A Delsarte–Yudin test of the axes through the roots of A₃ as a ground state of 1/r² on ℝP²

N = 6 undirected axes in ℝ³ act as classical particles. Two at an angle θ have the distance r = sin θ. The energy E sums 1/r² over all 15 pairs, and E₀ is its minimum. The candidate is the axes through the roots of A₃, normalized.

Bounds are rounded outwards (lower ones down, upper ones up) after allowing for numerical error, which can move even a round value. Unlike other decimals, differences from a bound (also as percentages) use its printed value.

The Coxeter number is 4, so there are 3 × 4 roots. Each has its negative, 2 × 4 − 4 = 4 roots at 60°, as many at 120°, and the rest at 90°. Opposite points share an axis, so the counts at ± each inner product are added and halved.

With t = cos²θ, a pair has f(t) = 1/(1 − t). The zonal polynomials of ℝP² are P₁ = (3t − 1)/2, P₂ = (35t² − 30t + 3)/8, P₃ = (231t³ − 315t² + 105t − 5)/16, … Decimals are calculated from unrounded values, and then rounded.
t | partners n | f | P₁ | P₂ | P₃
0 | 1 | 1 | −1/2 | 3/8 | −5/16
1/4 | 4 | 4/3 | −1/8 | −37/128 | 331/1024
So E/N = ½ Σ n f = 19/6. The candidate's structure factors S_k = 1 + Σ n P_k are S₁ = 0, S₂ = 7/32, S₃ = 507/256, so it's a 1-design. Any configuration's S_k are sums of squares, and for h = Σ c_k P_k,
2E/N = 6c₀ − h(1) + Σ n (f − h) + Σ_(k≥1) c_k S_k.
A bound needs h ≤ f and c₁, c₂, … ≥ 0.

Interpolating f at its own 0, 1/4, 1/4 gives Newton coefficients 1, 4/3, 16/9, and h = 223/135 + (304/189) P₁ + (128/315) P₂. It proves E₀/N ≥ 3.1222, and misses the candidate by (c₂S₂)/2 ≈ 0.044.

With S₁ = 0 the 5 partners have the mean t = 1/5, so Jensen's inequality suggests a tangent there. At t = 1/5, f = 5/4 and f′ = 25/16, so the tangent is h = 35/24 + (25/24) P₁. The slack f − h = (25/16)(t − 1/5)²/(1 − t) is nonnegative on [0, 1). Hence E₀/N ≥ (6c₀ − h(1))/2 = (6 × 35/24 − 5/2)/2, and
3.1250 ≤ E₀/N ≤ 3.1667.

These bounds differ by 0.0417, which is 1.3% of the upper bound. Of the slack, 75.0% comes from t = 0 and 25.0% from t = 1/4. The candidate is not a ground state: numerical descent reaches a verified E/N ≤ 3.1251, which is below the candidate's E/N by 0.0416, or over 99% of the gap. So 3.1250 ≤ E₀/N ≤ 3.1251.